Bottom of the lowest band, from local energies, in a base-centred orthorhombic lattice with space group Aea2

A particle in the infinite continuum has H = −∇² + V, where

V = −10 C₁ − 4 C₂ − 3 C₃
C₁ = cos x cos y cos z
C₂ = sin x sin 2y
C₃ = sin 2z

The coordinates are the phases bᵢ·r of the conventional cell's reciprocal basis, so ∇² = ∂x² + 0.75∂y² + 1.25∂z², with energies in units of ħ²b₁²/2m. Reciprocal vectors G = (h, j, l) have integer entries with j + l even, and |G|² = h² + 0.75j² + 1.25l². Bound the least energy E₀, which is measured from V's mean.

Bounds are rounded outwards (lower ones down, upper ones up). Percentages come from the printed numbers.

Term by term V ≥ −(10×1 + 4×1 + 3×1) = −17, and subdividing the cell proves V ≥ v = −11.4. To improve on E₀ ≥ −11.4, write H = (∇ + ∇S)†·(∇ + ∇S) + ε, with S real and periodic. Here ε = V + ∇²S − |∇S|² is the local energy of exp(−S). The first term is nonnegative and annihilates exp(−S), so min ε ≤ E₀ ≤ max ε (Barta).

Build S from C₁, C₂ and C₃. Each symmetrized wave C below has −∇²C = tC, so its coefficient in ∇Cᵢ·∇Cⱼ is that in CᵢCⱼ times (tᵢ + tⱼ − t)/2.

wave | t | size at most
C₁ | 3 | 1
C₂ | 4 | 1
C₃ | 5 | 1
C₄ = cos x cos y sin z | 3 | 1
C₅ = cos 2y | 3 | 1
C₆ = cos 2x | 4 | 1
C₇ = cos 2z | 5 | 1
C₈ = sin 2x sin y cos z | 6 | 1
C₉ = cos 2x cos 2y | 7 | 1
C₁₀ = cos 2y cos 2z | 8 | 1
C₁₁ = cos 2x cos 2z | 9 | 1
C₁₂ = sin x sin 2y sin 2z | 9 | 1
C₁₃ = sin 2x sin 3y cos z | 12 | 1
C₁₄ = cos 2x cos 2y cos 2z | 12 | 1
C₁₅ = cos 4y | 12 | 1
C₁₆ = cos x cos y sin 3z | 13 | 1
C₁₇ = cos 2x cos 4y | 16 | 1
C₁₈ = cos 4z | 20 | 1

C₁² = 1/8 + (1/8) C₅ + (1/8) C₆ + (1/8) C₇ + (1/8) C₉ + (1/8) C₁₀ + (1/8) C₁₁ + (1/8) C₁₄, so |∇C₁|² = 3/8 + (3/16) C₅ + (1/8) C₆ + (1/16) C₇ − (1/16) C₉ − (1/8) C₁₀ − (3/16) C₁₁ − (3/8) C₁₄
C₁C₂ = (1/4) C₈ + (1/4) C₁₃, so ∇C₁·∇C₂ = (1/8) C₈ − (5/8) C₁₃
C₁C₃ = (1/2) C₄ + (1/2) C₁₆, so ∇C₁·∇C₃ = (5/4) C₄ − (5/4) C₁₆
C₂² = 1/4 − (1/4) C₆ − (1/4) C₁₅ + (1/4) C₁₇, so |∇C₂|² = 1 − (1/2) C₆ + (1/2) C₁₅ − C₁₇
C₂C₃ = C₁₂, so ∇C₂·∇C₃ = 0
C₃² = 1/2 − (1/2) C₁₈, so |∇C₃|² = 5/2 + (5/2) C₁₈

For S = s₁C₁ + s₂C₂ + s₃C₃, ε has mean −0.375 s₁² − s₂² − 2.5 s₃², and its terms include C₁ times −10 − 3 s₁, C₂ times −4 − 4 s₂ and C₃ times −3 − 5 s₃.

The coefficients −10/3, −1 and −0.6 would make ∇²S cancel V. Tuned for a term-by-term estimate, S = −0.67 C₂ − 0.5 C₃ gives
ε = −1.0739 − 10 C₁ − 1.32 C₂ − 0.5 C₃ + 0.22445 C₆ − 0.22445 C₁₅ + 0.4489 C₁₇ − 0.625 C₁₈.
The waves add up to at most 13.343 in size, so E₀ ≥ −14.42, which is no better than v.

Tuned for the true minimum, S = −1.3 C₁ − 0.48 C₂ − 0.35 C₃ gives
ε = −1.1704 − 6.1 C₁ − 2.08 C₂ − 1.25 C₃ − 1.1375 C₄ − 0.316875 C₅ − 0.09605 C₆ − 0.105625 C₇ − 0.156 C₈ + 0.105625 C₉ + 0.21125 C₁₀ + 0.316875 C₁₁ + 0.78 C₁₃ + 0.63375 C₁₄ − 0.1152 C₁₅ + 1.1375 C₁₆ + 0.2304 C₁₇ − 0.30625 C₁₈.
At (0, 0, 0), ε ≈ −6.71, and subdivision proves −6.87 ≤ ε ≤ 6.6 everywhere.

Since min ε is concave in S, it can be maximized numerically, and then proved by subdivision. The listed waves join S in order of their terms' sizes in the last ε above. The shortfall is measured from the upper end of −4.961 ≤ E₀ ≤ −4.960, which Ritz's method and a Schur complement give in 471 fully symmetric functions (the ground state is positive, so it has that symmetry).

waves in S | rounded coefficients of C₁, C₂, C₃ | E₀ ≥ | relative shortfall | time
C₁, C₂ and C₃ | −1.3, −0.48, −0.34 | −6.81 | 37% | 0.1 s
+ C₄, C₁₆ | −1.6, −0.45, −0.27 | −6.08 | 23% | 0.4 s
+ C₅, C₁₃, C₁₄ | −2.0, −0.60, −0.30 | −5.65 | 14% | 3.8 s
+ C₈, C₁₀, C₁₁, C₁₇, C₁₈ | −1.9, −0.59, −0.32 | −5.56 | 12% | 0.7 s
+ C₆, C₇, C₉, C₁₂, C₁₅ | −1.7, −0.56, −0.43 | −5.42 | 9.3% | 0.8 s
+ 18 more from the previous row's ε | −1.9, −0.60, −0.46 | −5.18 | 4.4% | 1.7 s

The dual of the first row minimizes the energy over densities subject only to the uncertainty relation ⟨−∇²⟩ ≥ (9/4) ⟨C₁⟩²/⟨3/8 + (3/16) C₅ + (1/8) C₆ + (1/16) C₇ − (1/16) C₉ − (1/8) C₁₀ − (3/16) C₁₁ − (3/8) C₁₄⟩ and those for other mixtures of C₁, C₂ and C₃. These means are uncertified:

mean of | relaxed density | ground state
C₁ | 0.67 | 0.59
C₂ | 0 | 0.13
C₃ | 0.64 | 0.45
−∇² | 1.8 | 2.8

Second-order perturbation theory gives −10²×(1/8)/3 − 4²×(1/4)/4 − 3²×(1/2)/5 ≈ −6.067, which is provably too low, by about 22% of |E₀|.